Quantum Max Cut on a polyhedron of 6 triangles and 3 quadrilaterals, with weights

On 8 qubits, hᵢⱼ = (1 − SWAPᵢⱼ)/2 projects on a singlet. Bound the top eigenvalue λ of Σ w hᵢⱼ over the 15 edges:
w = 2 on 1–2, 2–3, 2–7, 4–5, 4–6, 4–8, 5–6, 5–8, 6–8
w = 1 on 1–4, 1–6, 3–4, 3–8, 6–7, 7–8

Bounds are rounded outwards (lower ones down, upper ones up). Percentages come from the printed bounds, and the share of λ that the matching achieves is rounded down.

Any state's score bounds λ from below. A maximum cut, {1,3,5,7,8} | {2,4,6}, misses 3–8, 4–6, 5–8, 7–8, and scores 18/2 as a product state. Singlets on the matching 2–7, 4–5, 6–8 leave 1/4 on the other edges, and score 6 + 18/4 = 10.5.

From above, a star of d edges has Σh ≤ (d+1)/2, so the positive parts of 2⟨h⟩ − 1 form a fractional matching. Its dual, yᵢ + yⱼ ≥ w with y = 2 on {2} and 1 on {4,5,6,8} (0 elsewhere), gives λ ≤ (24 + 6)/2 = 15.

Squares of Hermitian operators are nonnegative, and expand by h² = h and {hᵢⱼ, hᵢₖ} = (hᵢⱼ + hᵢₖ − hⱼₖ)/2. Images are under the 6 symmetries generated by (3 7)(4 6) and (1 3)(6 8).
  (2 − (h₁₂ + h₂₃ + h₂₇))² = 4 − 2(h₁₂ + h₂₃ + h₂₇) − 0.5(h₁₃ + h₁₇ + h₃₇), weight 276
  (4 − (h₁₄ + h₃₄) − 2(h₄₅ + h₄₆ + h₄₈))² = 16 − 3.5(h₁₄ + h₃₄) − 6(h₄₅ + h₄₆ + h₄₈) − 0.5h₁₃ − (h₁₅ + h₁₆ + h₁₈ + h₃₅ + h₃₆ + h₃₈) − 2(h₅₆ + h₅₈ + h₆₈), weight 12, 3 images
  (5 − 3(h₄₅ + h₅₆ + h₅₈))² = 25 − 12(h₄₅ + h₅₆ + h₅₈) − 4.5(h₄₆ + h₄₈ + h₆₈), weight 36
  (3 − 2(h₁₄ + h₁₆ + h₄₆))² = 9 − 6(h₁₄ + h₁₆ + h₄₆), weight 37, 3 images
The weighted sum is ≥ 0, with constant 276×4 + 3×12×16 + 36×25 + 3×37×9 = 3579. Dropping non-edges, each coefficient of −h should reach 276w:
  1–2, 2–3, 2–7: 276×2 = 552
  1–4, 1–6, 3–4, 3–8, 6–7, 7–8: 12×3.5 + 12×1 + 37×6 = 276
  4–5, 5–6, 5–8: 12×6 + 2×12×2 + 36×12 = 552
  4–6, 4–8, 6–8: 2×12×6 + 12×2 + 36×4.5 + 37×6 = 552
So λ ≤ 3579/276 < 12.9674.

Diagonalization certifies 12.03315 ≤ λ ≤ 12.03316. Measured from the lower end, the stars are 25% off and these squares 7.8%. At level k of a hierarchy, a semidefinite program finds the best sum of squares of degree-k polynomials in Paulis or swaps:
  Pauli level 1 (9 moments): λ ≤ 15.9463, 33% off
  swap level 1 (53 moments): λ ≤ 12.3336, 2.5% off
  Pauli level 2 (53 moments): λ ≤ 12.1671, 1.1% off
  swap level 1 plus products of two edges (138 moments, 0.4 s): λ ≤ 12.03316, <0.001% off

Uncertified ⟨h⟩ at swap level 1 (in brackets, the top eigenstate), for one edge of each symmetry class: 0.65 (0.63) on 1–2, 0.54 (0.64) on 1–4, 0.54 (0.63) on 4–5, 0.33 (0.11) on 4–6. The relaxation puts 7.511 on the 21 pairs within {1…6,8}, where a total spin ≥ 1/2 allows (7 − 1)(7 + 3)/8 = 7.5. That constraint with its symmetry images gives 12.3318, closing 1% of the gap.

Total spin 4 scores 0. For each lower total spin S, the top eigenvalue, and its bound from swap level 1 with ⟨hS²⟩ = S(S+1)⟨h⟩ imposed:
  S = 3, irrep [7,1], dimension 8 − 1 = 7: x/2 ≈ 5.081, where x² − 14x + 39 = 0; bound 5.153
  S = 2, irrep [6,2], dimension 28 − 8 = 20: 9.207; bound 9.313
  S = 1, irrep [5,3], dimension 56 − 28 = 28: 11.801; bound 11.912
  S = 0, irrep [4,4], dimension 70 − 56 = 14: x/2 ≈ 12.033, where x⁴ − 64x³ + 1448x² − 13504x + 42960 = 0; bound 12.131
Only S = 0 has a bound reaching λ.

By the printed squares alone, the matching achieves 10.5/12.9674 ≥ 80.9% of λ.